Bound states of a network with six attractive vertices and two leads

The wires are AB, AC, AF, AG, BD, BG, DE, EF, EG, FH of length 1. Half-infinite leads start at D (two of them). A continuous ψ has the energy ∫ψ′² + Σαψ(vertex)², with α = −1 at A, B, D, F, G and H; α = 0 at C and E. Count the levels λ = −κ² below the continuum, and bound them.

Bounds on λ and κ are rounded outwards (lower ones down, upper ones up), and for the supersolution κ coth κℓ is rounded down and κ/sinh κℓ up. Percentages and factors come from the printed bounds, and are rounded up.

For given vertex values, named after the vertices, the least energy is approached with ψ linear on the wires and nearly constant on the leads:

3A² + 2B² + C² + D² + 3E² + 2F² + 2G² − 2AB − 2AC − 2AF − 2AG − 2BD − 2BG − 2DE − 2EF − 2EG − 2FH
= (C − A)² + (D − B − E)² + 2(A − B/2 − F/2 − G/2)² + (1/2)(B − 2E − F − 3G)² − 3(G + 4E/3 + 2F/3)² + (16/3)(E + F/8)² + (9/4)(F − 4H/9)² − (4/9)H².

With two negative squares, there are exactly two negative levels.

Cutting every wire at its midpoint lowers all levels, and forcing ψ = 0 at a vertex's neighbours raises the lowest. Either way, each attractive vertex is left at the centre of a star, whose κ solves one equation.

vertex | cut star | pinned star
A | κ[4 tanh(κ/2)] = 1, κ ≤ 0.723 | unbound: Σ1/ℓ = 4 ≥ 1
B, F, G | κ[3 tanh(κ/2)] = 1, κ ≤ 0.84 | unbound: Σ1/ℓ = 3 ≥ 1
D | κ[2 + 2 tanh(κ/2)] = 1, κ ≤ 0.416 | unbound: Σ1/ℓ = 2 ≥ 1
H | κ[tanh(κ/2)] = 1, κ ≤ 1.544 | unbound: Σ1/ℓ = 1 ≥ 1

So λ₁ ≥ −2.39. No pinned star binds, though the network does.

For given vertex values, the least energy plus κ²∫ψ² is a quadratic form. Its matrix Q has the diagonal α + κ×(leads) + Σκ coth κℓ and the off-diagonals −κ/sinh κℓ. At κ = 1, (κ coth κℓ, κ/sinh κℓ) is (1.313, 0.851) for ℓ = 1. Rounded down and applied to (8, 5, 6, 3, 7, 22, 6, 60), Q gives

A: 4.252×8 − 0.851×(5 + 6 + 22 + 6) = 0.827
B: 2.939×5 − 0.851×(8 + 3 + 6) = 0.228
C: 1.313×6 − 0.851×8 = 1.07
D: 3.626×3 − 0.851×(5 + 7) = 0.666
E: 3.939×7 − 0.851×(3 + 22 + 6) = 1.192
F: 2.939×22 − 0.851×(8 + 7 + 60) = 0.833
G: 2.939×6 − 0.851×(8 + 5 + 7) = 0.614
H: 0.313×60 − 0.851×22 = 0.058

Such a positive vector with no negative row (a supersolution) makes Q positive semidefinite, so λ₁ ≥ −1. In general Q has one negative pivot for each level below −κ². Take the pivots from A to H.

At κ = 0.99 they are 4.23, 2.75, 1.12, 3.33, 3.70, 2.50, 1.95, 0.0011, and at 0.989 the negative one is H's −8.9×10⁻⁵, so −0.9801 ≤ λ₁ ≤ −0.9781.
At κ = 0.48 they are 3.30, 1.95, 0.755, 1.61, 2.65, 1.30, −1.45, 0.0020, and at 0.479 the negative ones are G's −1.5 and H's −0.00086, so −0.23040 ≤ λ₂ ≤ −0.22944.

Against those upper bounds, κ² of the deepest cut stars overstates the binding energies by at most a factor of 2.5 and a factor of 3.1, and the supersolution, with κ set just above the numerical ground state's, overstates the first by at most 2.3%.

With R the inverse of the zero-energy form's matrix, changing one α by −1/Rᵥᵥ makes that form singular, and a level passes through zero.

vertex | α | Rᵥᵥ | the count becomes
A | −1 | 3/16 | 3 for α < −19/3
B | −1 | −1/4 | 1 for α ≥ 3
C | 0 | 19/16 | 3 for α < −16/19 ≈ −0.842
D | −1 | 3/16 | 3 for α < −19/3
E | 0 | 3/16 | 3 for α < −16/3
F | −1 | 0 | 2 for every α
G | −1 | 0 | 2 for every α
H | −1 | −9/4 | 1 for α ≥ −5/9 ≈ −0.556